Three proposed lower bounds for BLi⁷⁺ at R = 0.22

In atomic units and in the continuum, h = −∇²/2 − 5/r₁ − 3/r₂, with the centres fixed 0.22 apart. E is its lowest level.
Test these claims.
(a) Each centre binds the electron by at most its own 1s energy, so E ≥ −25/2 − 9/2.
(b) exp(−5r₁ − 3r₂) has the local energy −17 − 15·cos θ, with θ the angle at the electron. Where r₁ = r₂ = 0.22, θ = 60°, and the electron is mostly closer, so E ≥ −17 − 15/2.
(c) The first atom has at least −25/2, and by Newton's theorem its cloud feels at most 3/0.22 from the other centre, so E ≥ −25/2 − 3/0.22.

Final and intermediate bounds are rounded outwards (lower ones down, upper ones up) unless marked otherwise, with their coefficients and those of P rounded in the safe direction. The gap comes from the printed bounds.

1. A bound that holds. Put ξ = (r₁ + r₂)/0.22, η = (r₂ − r₁)/0.22, x = (1 − η)/2 and ψ = (ξ + c)^σ·e^(βη − pξ)P(x), with σ = 1.76/(2p) − 1. Then hψ/ψ + 2p²/0.22² = (GP/P − f)/(2r₁r₂), where y = 1/(ξ + c),
f = σ[2pc + σ + 1 − 2(p(c² − 1) + cσ)y + (σ − 1)(c² − 1)y²] and GP = x(1 − x)(4(p² − β²)P + 4βP′ − P″) + (1 − 2x)((2β − 0.44)P − P′).
By Barta's inequality, P > 0 and GP ≥ P·max f prove that h is at least −2p²/R², with R the distance between the centres. P comes from the power series, and a polynomial is nonnegative on [0, 1] if its coefficients' running sums are.
At p = 0.774, σ = 1.76/1.548 − 1 ≈ 0.13695, and c = 0.93 gives f ≤ 0.3529 − 0.0062y + 0.0160y² ≤ 0.3540 for 0 < y ≤ 1/1.93.
With β = 0.2, P = 1 − 0.394x + 0.342x² − 0.041x³ + 0.034x⁴ has GP − 0.3540P = 0.00034x − 0.000275776x² + 0.007833744x³ + 0.014019568x⁴ + 0.0616428x⁵ − 0.076034336x⁶, with running sums 0, 0.00034, 0.000064224, 0.007897968, 0.021917536, 0.083560336, 0.007526.
So E ≥ −2·0.774²/0.22² ≥ −24.756.

2. A trial state. Take e^(−0.73ξ)Y with Y = 1 + 0.25η + 0.1η². The volume element is (ξ² − η²)dξ dη. So for charges Z₁ and Z₂ and a decay rate w in ξ, ⟨h⟩ = 2⟨w²(ξ² − 1) + (1 − η²)Y′²/Y² − R(Z₁ + Z₂)ξ − R(Z₁ − Z₂)η⟩/(R²⟨ξ² − η²⟩), with separate averages over ξ and η. The weight e^(−1.46ξ) on ξ > 1 gives ⟨ξ⟩ = 123/73 and ⟨ξ²⟩ = 17629/5329. Also
Y² = 1 + 0.5η + 0.2625η² + 0.05η³ + 0.01η⁴ and (1 − η²)Y′² = 0.0625 + 0.1η − 0.0225η² − 0.1η³ − 0.04η⁴.
The weight Y² has mean 1.0895 on |η| < 1, and gives ⟨η⟩ = 1060/6537, ⟨η²⟩ = 16265/45759 and ⟨(1 − η²)Y′²/Y²⟩ = 94/2179. So
⟨h⟩ ≈ 2(0.73²·2.30813 + 0.0431391 − 1.76·1.68493 − 0.44·0.162154)/(0.22²(3.30813 − 0.355449)), and ⟨h⟩ ≤ −24.682.

3. The claims.
(a) comes to −17, and is false: the trial state lies at least 7.682 below it. Each 1s energy uses the whole kinetic energy, and h has it only once.
(b) comes to −24.5, and is false: the trial state lies at least 0.182 below it. Barta's bound needs the least local energy anywhere, however unlikely the place. On the axis beyond either centre θ = 0, which gives −32.
(c) comes to −26.136 (rounded up). That's true, as E ≥ −24.756, but the argument fails. Newton's theorem needs a spherical cloud, and the electron can move towards the other centre.

Result: −24.756 ≤ E ≤ −24.682. The gap is 0.30% of the trial state's total binding, 24.682.